Borromean windows of AABC and its parts, in barrier-ringed wells

Particles move in the three-dimensional continuum at zero total momentum, with H = Σkᵢpᵢ² + gΣxᵢⱼ v(rᵢⱼ), p = −i∇ and v(r) = −exp(−r²) + 0.3 exp(−(r/1.5)²). Here k = ħ²/2m is 1 for A, 1/2 for B and 1 for C, and x is 0 for AA, 1 for AB, 0.93 for AC and 1 for BC. Like particles are bosons. For AAB, AAC, ABC and AABC, numbered as written, bound the critical g above which H has negative spectrum. Which can be bound while none of their parts is?

Bounds are rounded outwards (lower ones down, upper ones up), which can only narrow a proved window. The table's ratios come from the printed bounds, and are also rounded outwards.

Counting nodes at zero energy shows that p² + gv first binds at g₀ ∈ [6.4118, 6.4119]. So a pair binds at g₀(kᵢ + kⱼ)/x, which is in [9.617, 9.618] for AB, [13.788, 13.790] for AC and [9.617, 9.618] for BC.
If the kinetic energy T is at least Σaᵢⱼpᵢⱼ², with each pᵢⱼ conjugate to rᵢⱼ, then H ≥ 0 for g ≤ g₀ min(a/x). The naive shares (kᵢ + kⱼ)/(number of bodies − 1) drop each pair's overall motion, and Hall and Post's (kᵢ + kⱼ)(mᵢ + mⱼ)/Σm do not. Better still, take a simplex with squared edges Dᵢⱼ, put (Dⱼₗ − Dᵢₗ)/2Dᵢⱼ of each spectator's pₗ into pᵢⱼ, match T whenever pᵢ = −pⱼ and the rest vanish, and tune D until a is nearly proportional to x. Shares and their equations are exact rationals, used unrounded, and decimals of a/x are rounded down. In the other direction, a trial state has negative energy above g = ⟨T⟩/⟨−Σxv⟩.

AAB. For AB, the naive a/x = 3/4 gives 4.808, and Hall and Post's 9/8 gives 7.213. Edges D₁₂ = 43 and D₁₃ = 26 give p₁₂ = (p₁ − p₂)/2 and p₁₃ = (p₁ − p₃)/2 − (17/52)p₂. Matching needs
a₁₂ + 1.3676 a₁₃ ≈ 2
(1/4) a₁₂ + 1.0300 a₁₃ ≈ 1.5
so T ≈ 0.01236 p₁₂² + 1.453 (p₁₃² + p₂₃²). Now a/x ≥ 1.453, and nothing binds up to 9.316.

AAC. For AC, the naive a/x = 1.075 gives 6.892, and Hall and Post's 1.433 gives 9.188. Edges D₁₂ = 38 and D₁₃ = 26 give p₁₂ = (p₁ − p₂)/2 and p₁₃ = (p₁ − p₃)/2 − (3/13)p₂. Matching needs
a₁₂ + (361/338) a₁₃ = 2
(1/4) a₁₂ + (725/676) a₁₃ = 2
so T = (4/363) p₁₂² + (676/363) (p₁₃² + p₂₃²). Now a/x ≥ 2.002, and nothing binds up to 12.836.

ABC. For AB, AC and BC, the naive a/x = (3/4, 1.075, 3/4) gives 4.808, and Hall and Post's (9/8, 1.075, 9/8) gives 6.892. Edges D₁₂ = 19, D₁₃ = 25 and D₂₃ = 19 give p₁₂ = (p₁ − p₂)/2 − (3/19)p₃, p₁₃ = (p₁ − p₃)/2 and p₂₃ = (p₂ − p₃)/2 + (3/19)p₁. Matching needs
a₁₂ + (1/4) a₁₃ + 0.1170 a₂₃ ≈ 1.5
0.4328 a₁₂ + a₁₃ + 0.4328 a₂₃ ≈ 2
0.1170 a₁₂ + (1/4) a₁₃ + a₂₃ ≈ 1.5
so T ≈ 1.110 p₁₂² + 1.039 p₁₃² + 1.110 p₂₃². Now a/x ≥ (1.110, 1.117, 1.110), and nothing binds up to 7.117.

AABC. For AB, AC and BC, the naive a/x = (1/2, 0.7168, 1/2) gives 3.205, and Hall and Post's (9/10, 0.8602, 9/10) gives 5.515. Edges D₁₂ = 113, D₁₃ = 72, D₁₄ = 89 and D₃₄ = 58 give p₁₂ = (p₁ − p₂)/2, p₁₃ = (p₁ − p₃)/2 − (41/144)p₂ − (31/144)p₄, p₁₄ = (p₁ − p₄)/2 − (12/89)p₂ − (7/89)p₃ and p₃₄ = (p₃ − p₄)/2 + (17/116)(p₁ + p₂). Matching needs
a₁₂ + 1.2316 a₁₃ + 0.8060 a₁₄ ≈ 2
(1/4) a₁₂ + 1.0463 a₁₃ + 0.3380 a₁₄ + 0.1249 a₃₄ ≈ 1.5
(1/4) a₁₂ + 0.5164 a₁₃ + 1.1333 a₁₄ + 0.4180 a₃₄ ≈ 2
0.1621 a₁₃ + 0.3551 a₁₄ + a₃₄ ≈ 1.5
so T ≈ 0.002239 p₁₂² + 1.012 (p₁₃² + p₂₃²) + 0.9325 (p₁₄² + p₂₄²) + 1.005 p₃₄². Now a/x ≥ (1.011, 1.002, 1.004), and nothing binds up to 6.424.

Sums of correlated Gaussians (their number and time in brackets) give upper bounds. The last column is the critical g relative to the g at which one of the cluster's pairs first binds, so it is at most 1.
cluster | critical g ≥ | ≤, small basis | ≤, large basis | ratio
AAB | 9.316 | 9.682 (8, 0.1 s) | 9.608 (32, 0.8 s) | [0.968, 1.000]
AAC | 12.836 | 13.673 (8, 0.2 s) | 13.625 (32, 1.0 s) | [0.930, 0.989]
ABC | 7.117 | 8.192 (8, 0.2 s) | 8.160 (32, 0.7 s) | [0.739, 0.849]
AABC | 6.424 | 7.574 (10, 0.3 s) | 7.555 (48, 4.4 s) | [0.667, 0.786]
AAB is bound with no bound part for 9.608 < g ≤ 9.617. AAC is bound with no bound part for 13.625 < g ≤ 13.788. ABC is bound with no bound part for 8.160 < g ≤ 9.617. AABC has negative spectrum before any pair does, but ABC is only excluded up to 7.117, so which of them binds first is undecided.